Finite-size gap criteria for a qutrit chain with a matrix-product ground state

On an infinite chain with the states |0⟩, |1⟩, |2⟩, Ω has amplitudes ⋯A(s₁)A(s₂)⋯, where
A(0) = [[0,1], [−2,2]]
A(1) = [[1,−1], [1,1]]
A(2) = [[1,0], [−2,1]]
In H = Σhᵢ, each h projects 2 adjacent sites on the kernel of their density matrix in Ω. Bound the bulk gap Δ.

All bounds are rounded outwards (lower ones down, upper ones up). The percentage width comes from the printed bounds, as does the factor after “at least”, which is rounded down.

The entries of A(s₁)A(s₂) give the 2-site states that occur in Ω:
(1,1): −2|00⟩ + |01⟩ − 2|02⟩ + 2|10⟩ + 3|12⟩ + |21⟩ + |22⟩
(1,2): 2|00⟩ + |01⟩ + |02⟩ − |10⟩ − 2|11⟩ − |12⟩ + |20⟩ − |21⟩
(2,1): −4|00⟩ − 6|02⟩ − 2|10⟩ + 2|11⟩ − |12⟩ − 2|20⟩ − |21⟩ − 4|22⟩
(2,2): 2|00⟩ + 4|01⟩ + 2|02⟩ + 3|10⟩ + |12⟩ + 3|21⟩ + |22⟩
They span 4 of 9 dimensions. Products of length 2 span all 2×2 matrices and 3 sites have exactly 4 zero-energy states. So on any longer stretch those differ only by their end indices, and Ω is the infinite chain's only one. The range of h is the orthogonal complement, spanned by these vectors:
|00⟩ + |12⟩ − 2|20⟩ − |21⟩
2|00⟩ − |02⟩ + 2|11⟩ + |12⟩ + |20⟩ − |21⟩
2|00⟩ − |01⟩ − 2|02⟩ − |10⟩ + 2|21⟩ + |22⟩
|00⟩ − |01⟩ − |02⟩ + 3|10⟩ − |12⟩ + |20⟩ − |21⟩ − |22⟩
|01⟩ − |02⟩ + |10⟩ + |11⟩ − 2|12⟩ − |20⟩ − 2|21⟩ + 3|22⟩

H² is H plus anticommutators, and only those of overlapping terms can be negative. Projectors obey {h₁,h₂} ≥ −c(h₁ + h₂), where c² is the largest eigenvalue x < 1 of h₁h₂. Its distinct blocks with such an x above 0:
On the 27 states connected to |000⟩ h₁ and h₂ have ranks 15 and 15; x = 0.439
So c ≤ 0.663: H² ≥ (1 − 2c)H has coefficient −0.326 and fails.

Finite-size criteria. Let εₘ be the least nonzero level of m consecutive terms. Here ε₅ ≥ 0.1331, so for weights wⱼ the translates of (Σwⱼhⱼ)² sum to at least ε₅(Σwⱼ)²H/5, by Cauchy–Schwarz. That sum counts the products of terms n apart with weight qₙ = Σwⱼwⱼ₊ₙ. Compared with q₁H², it lacks only products of commuting terms, which are ≥ 0, and h² = h bounds its excess.
Knabe's flat weights: w = (1, 1, 1, 1, 1), q = (5, 4, 3, 2, 1), so 4H² + H ≥ (5²/5)·0.1331H, which is empty unless ε₅ > 1/5.
Gosset and Mozgunov's j(m + 1 − j): w = (5, 8, 9, 8, 5), q = (259, 224, 154, 80, 25), so 224H² + 35H ≥ (35²/5)·0.1331H, which is empty unless ε₅ > 1/7.

The transfer map E(X) = ΣA(s)XA(s)ᵀ is [[2,−1,−1,2], [−1,2,−3,1], [−1,−3,2,1], [9,−5,−5,6]] on X₁₁,X₁₂,X₂₁,X₂₂. From (x − 5)(x − 8)(x² + x + 2) = 0 its top eigenvalue is λ = 8, with left eigenvector L = [[7,−3], [−3,4]] and right R = [[4,1], [1,13]]. The next in modulus is 5, so the correlation length is 2.13.

One site has density matrix [[187,36,136], [36,235,76], [136,76,170]]/592. A single mode Σₓe^(ikx)(Oₓ − ⟨O⟩)Ω is orthogonal to Ω, so Δ is at most its energy f/S, where f and S are the Fourier sums over all x of ⟨O₀†HOₓ⟩ and of the connected Cₓ = ⟨O₀†Oₓ⟩. Cₓ and S come from unrounded values:
O | ⟨O⟩ | C₀, C₁, C₂ | f | k | S | Δ ≤
|0⟩⟨0| | 187/592 | 0.216, −0.0179, −0.00173 | 0.267 − 0.0262 cos k | 2π/3 | 0.237 | 1.19
|0⟩⟨1| | 9/148 | 0.393, 0.123, 0.0533 | 0.344 + 0.0315 cos k | 0 | 0.939 | 0.400
|0⟩⟨2| | 17/74 | 0.234, −0.0209, −0.00202 | 0.298 − 0.0816 cos k | 0 | 0.186 | 1.17
|1⟩⟨0| | 9/148 | 0.312, 0.123, 0.0533 | 0.269 + 0.105 cos k | 0 | 0.858 | 0.436
|1⟩⟨1| | 235/592 | 0.239, −0.0621, 0.00382 | 0.2625 − 0.09722 cos k | π | 0.3678 | 0.979
|1⟩⟨2| | 19/148 | 0.271, 0.0830, 0.0398 | 0.2275 + 0.06633 cos k | 0 | 0.6409 | 0.459
|2⟩⟨0| | 17/74 | 0.263, −0.0209, −0.00202 | 0.363 − 0.0684 cos k | π/3 | 0.244 | 1.35
|2⟩⟨1| | 19/148 | 0.380, 0.0830, 0.0398 | 0.391 − 0.00937 cos k | 0 | 0.751 | 0.509
|2⟩⟨2| | 85/296 | 0.205, 1/1369, −0.00518 | 0.257 + 0.00150 cos k | π/2 | 0.215 | 1.20
Optimizing a plane wave of one tensor B that replaces the A's on 1, 2, 3, 4, 5 sites (8, 24, 72, 216, 648 parameters, 2 s) gives Δ ≤ 0.0601, 0.0593, 0.05924, 0.05923, 0.05923 at k = 0.

The lower bounds from each length follow, but no length makes a finite-size criterion positive. A semidefinite program also finds a γ for which H² − γH splits into positive m-term pieces and positive distant products, so Δ ≥ γ.
m | largest matrix | εₘ ≥ | unknowns in the program | γ | seconds
2 | 27 | 0.3373 | 15 | 0.00685 | 0.01
3 | 81 | 0.2201 | 276 | 0.0564 | 0.08
4 | 243 | 0.1646 | 3003 | 0.05824 | 9
5 | 729 | 0.1331 | – | not run | 0.5

So 0.05824 ≤ Δ ≤ 0.05923, a width of 1.7% of the upper bound. The level ε₅ exceeds Δ by a factor of at least 2.2.

Multiplying A(1) by t and rebuilding h gives these brackets, from γ on 3 terms and B on 4 sites:
t | correlation length | Δ
1/3 | 2.60 | 0 to 0.0198
1/2 | 2.40 | 0.00137 to 0.0403
1 | 2.13 | 0.0564 to 0.0593
2 | 2.92 | 0.0182 to 0.0216
3 | 4.89 | 0 to 0.00536